Density-matrix bounds for 1,2-difluoroethane (FCH₂CH₂F) as its C–F bonds stretch, (4e, 4o)

The model geometry is C2h, with these bond lengths in Å: C1–F1, C2–F2 1.37; C1–C2 1.53; C1–H1, C1–H2, C2–H3, C2–H4 1.09. Angles: F1–C1–C2 109°, H1–C1–C2 111°. Dihedrals: H1–C1–C2–F2 −62°, F1–C1–C2–F2 180°. From there C1–F1 and C2–F2 are set to r = 1.2, 1.37, 1.6, 2, 2.3, 2.7 and 3.4 Å, the pieces moving rigidly. At each point H is the Coulomb Hamiltonian of 4 electrons in the 4 natural orbitals of a ¹Ag CASSCF/6-31G solution, with 15 inner orbitals (6 ag, 2 bg, 2 au, 5 bu) kept full. This finite model is defined by its integrals in double precision, and its lower bounds say nothing about the continuum.

Orbitals at 1.37 Å (C2h labels; main atomic weights):
1 (bu): σ(C–F); F 2p 67%, C 2p 26%
2 (ag): σ(C–F); F 2p 72%, C 2p 23%
3 (bu): σ*(C–F); C 2p 43%, F 2p 26%, non-valence 10%
4 (ag): σ*(C–F); C 2p 50%, F 2p 20%, non-valence 10%

E(r) is H's lowest singlet eigenvalue, in millihartree (mEh) from −276.836 hartree. The correlation energy will mean its depth below the restricted Hartree–Fock solution of H that is reached from Φ, the closed-shell determinant of these orbitals with most weight in that state. How do the lower bounds hold up along this path, and do MP2 or coupled cluster fall below them?

Energy bounds are rounded outwards (lower ones down, upper ones up), and MP2, CCSD and CCSD(T) energies towards E. The bounds' gaps, and the percentages that follow, come from the printed numbers, and are rounded up where marked ≤.

⟨H⟩ is linear in the one- and two-electron density matrices (the moments), so its minimum under conditions that every state obeys is a lower bound, here certified in interval arithmetic. The minimizing moments are called the optimum. With annihilators a, occupations n = a†a and their total N, ⟨B†B⟩ ≥ 0 for any linear combination B of monomials aa (D), a†a† (Q) or a†a (G). For aaa (T1) or a†aa (T2), the three-electron terms cancel in ⟨B†B + BB†⟩ ≥ 0. The moments are spin-invariant, and obey the sum rules ⟨X(N − 4)⟩ = ⟨XS_z⟩ = 0 for X = 1 or a†a.

Full CI gives the trial state Ψ (¹Ag), which is numerically exact, so the gaps below are the lower bounds' own slack.
r | natural occupations | weight of Φ | correlation energy | E ≤
1.2 Å | 1.99 1.99 0.01 0.01 | 0.99 | 36.5 | 58.506
1.37 Å | 1.98 1.97 0.03 0.02 | 0.98 | 50.3 | −50.014
1.6 Å | 1.95 1.94 0.07 0.05 | 0.95 | 73.8 | −39.257
2 Å | 1.85 1.78 0.24 0.13 | 0.82 | 138 | 68.736
2.3 Å | 1.76 1.45 0.56 0.23 | 0.62 | 217 | 125.997
2.7 Å | 1.77 1.05 0.95 0.23 | 0.46 | 356 | 140.984
3.4 Å | 1.77 1.00 1.00 0.23 | 0.44 | 462 | 140.271

Lower bounds, with each gap as a share of the correlation energy:
r | DQ | DQG | DQG+T1 | DQG+T1+T2
1.2 Å | 49.01 (26%) | 58.501 (0.014%) | 58.505 (≤ 0.0028%) | 58.505 (≤ 0.0028%)
1.37 Å | −61.33 (22%) | −50.037 (0.046%) | −50.016 (≤ 0.0040%) | −50.015 (≤ 0.0020%)
1.6 Å | −51.89 (17%) | −39.363 (0.14%) | −39.260 (0.0041%) | −39.258 (≤ 0.0014%)
2 Å | 15.1 (39%) | 67.859 (0.64%) | 68.730 (0.0043%) | 68.735 (≤ 0.00073%)
2.3 Å | −26.5 (70%) | 122.94 (1.4%) | 125.991 (0.0028%) | 125.996 (≤ 0.00047%)
2.7 Å | −13.7 (43%) | 139.699 (0.36%) | 140.980 (0.0011%) | 140.983 (≤ 0.00029%)
3.4 Å | 17.9 (26%) | 140.226 (0.0097%) | 140.270 (≤ 0.00022%) | 140.270 (≤ 0.00022%)
mean seconds | 0.01 | 0.02 | 0.03 | 0.05

Next is the DQG optimum, uncertified. An eigenvalue is the least value of a condition's mean square over B with coefficients of norm 1 (– if above −10⁻⁵).
r | DQG gap | largest difference from Ψ's occupations | T1 eigenvalue | T2 eigenvalue | gap closed by T1
1.2 Å | 0.005 | < 0.0001 | −0.00001 | −0.00002 | 80%
1.37 Å | 0.023 | 0.0001 | −0.00006 | −0.00010 | 91%
1.6 Å | 0.106 | 0.0004 | −0.00038 | −0.00062 | 97%
2 Å | 0.877 | 0.0072 | −0.0036 | −0.0068 | 99.3%
2.3 Å | 3.057 | 0.025 | −0.023 | −0.039 | 99.8%
2.7 Å | 1.285 | 0.018 | −0.024 | −0.037 | 99.7%
3.4 Å | 0.045 | 0.0008 | −0.0025 | −0.0042 | 98%

At 2.3 Å, where the DQG gap is largest in mEh, Ψ has the leading weights |2200⟩ 0.625, |2020⟩ 0.187, |1111⟩ 0.131 (digits are occupations of that point's natural orbitals, in order). The DQG optimum violates T1, for example on orbitals 1, 2 [σ(C–F)] and 3 [σ*(C–F)]. Take B₁ = a₃↑a₁↓a₁↑ and B₂ = a₃↑a₂↓a₂↑ (braces are anticommutators).
rounded mean of | Ψ | DQG
{B₁†, B₁} = n₁↑n₁↓n₃↑ + (1−n₁↑)(1−n₁↓)(1−n₃↑) = 1 − n₁↑ − n₁↓ − n₃↑ + n₁↑n₁↓ + n₁↑n₃↑ + n₁↓n₃↑ | 0.215 | 0.200
{B₂†, B₂} = n₂↑n₂↓n₃↑ + (1−n₂↑)(1−n₂↓)(1−n₃↑) | 0.009 | 0.005
{B₁†, B₂} = [n₃↑ + (1−n₃↑)]a†₁↑a†₁↓a₂↓a₂↑ = a†₁↑a†₁↓a₂↓a₂↑ | 0.043 | 0.063
In the last column the cross term's size exceeds the Cauchy–Schwarz limit √(0.200×0.005) = 0.032. For B = B₁ − 3B₂, ⟨B†B + BB†⟩ = 0.200 + 9×0.005 − 6×0.063 = −0.133, against 0.038 in Ψ. Alone, this 2×2 block gives E ≥ 124.072, closing 37% of the gap.

At 3.4 Å, Ψ has the leading weights |2200⟩ 0.444, |2020⟩ 0.442, |0202⟩ 0.057. The DQG optimum violates T2, for example on orbitals 1 [mixed] and 2, 3 [nonbonding]. Take B₁ = a†₁↓a₃↑a₂↓ and B₂ = a†₁↓a₂↓a₁↑.
rounded mean of | Ψ | DQG
{B₁†, B₁} = (1−n₁↓)n₂↓n₃↑ + n₁↓(1−n₂↓)(1−n₃↑) = n₁↓ − n₁↓n₂↓ − n₁↓n₃↑ + n₂↓n₃↑ | 0.0001 | 0.0002
{B₂†, B₂} = n₁↑(1−n₁↓)n₂↓ + (1−n₁↑)n₁↓(1−n₂↓) | 0.0003 | 0.0001
{B₁†, B₂} = −[(1−n₁↓)n₂↓ − n₁↓(1−n₂↓)]a†₃↑a₁↑ = (n₁↓ − n₂↓)a†₃↑a₁↑ | 0.0001 | −0.0017
In the last column the cross term's size exceeds the Cauchy–Schwarz limit √(0.0002×0.0001) = 0.0001. For B = B₁ + B₂, ⟨B†B + BB†⟩ = 0.0002 + 0.0001 − 2×0.0017 = −0.0031, against 0.0006 in Ψ. Alone, this 2×2 block, the better of two tried, gives E ≥ 140.233, closing 16% of the gap.

MP2, CCSD (iterated from the CISD amplitudes) and CCSD(T) are floating-point values for the same H, on the restricted Hartree–Fock solution that Φ relaxes to. A value below a lower bound is marked with the first rung that shows it. A ? means that the printed bounds do not decide. Unmarked values lie above E.
r | HOMO–LUMO gap (hartree) | MP2 | CCSD | CCSD(T)
1.2 Å | 1.86 | 68.8 | 58.506 ? | 58.505 ?
1.37 Å | 1.37 | −33.8 | −50.009 | −50.014 ?
1.6 Å | 0.93 | −12.0 | −39.214 | −39.252
2 Å | 0.52 | 128.6 | 69.15 | 68.655 < DQG+T1
2.3 Å | 0.35 | 225.5 | 120.4 < DQG | 118.9 < DQG
2.7 Å | 0.20 | 276.9 | 114.6 < DQG | 110.6 < DQG
3.4 Å | 0.10 | −70.6 < DQ | 126.7 < DQG | 91.7 < DQG
CCSD(T) is below this H's exact energy at 2 Å, 2.3 Å, 2.7 Å and 3.4 Å, at 3.4 Å by at least 140.270 − 91.7 = 48.57 mEh (11% of the correlation energy). CCSD is below this H's exact energy at 2.3 Å, 2.7 Å and 3.4 Å, at 2.7 Å by at least 140.983 − 114.6 = 26.383 mEh (7.4% of the correlation energy). MP2 is below this H's exact energy at 3.4 Å, by at least 140.270 − (−70.6) = 210.87 mEh (46% of the correlation energy).

One point's lower bound and another's upper bound enclose E(3.4 Å) − E(1.37 Å), which the trial energies put at 190.285.
conditions | at least | at most | width over that
DQG | 140.226 − (−50.014) = 190.24 | 140.271 − (−50.037) = 190.308 | 0.036%
DQG+T1 | 140.270 − (−50.014) = 190.284 | 140.271 − (−50.016) = 190.287 | 0.0016%
DQG+T1+T2 | 140.270 − (−50.014) = 190.284 | 140.271 − (−50.015) = 190.286 | 0.0011%
DQG proves that 1.37 Å is the lowest of these points in this orbital space, whereas DQ cannot rule out 1.6 Å.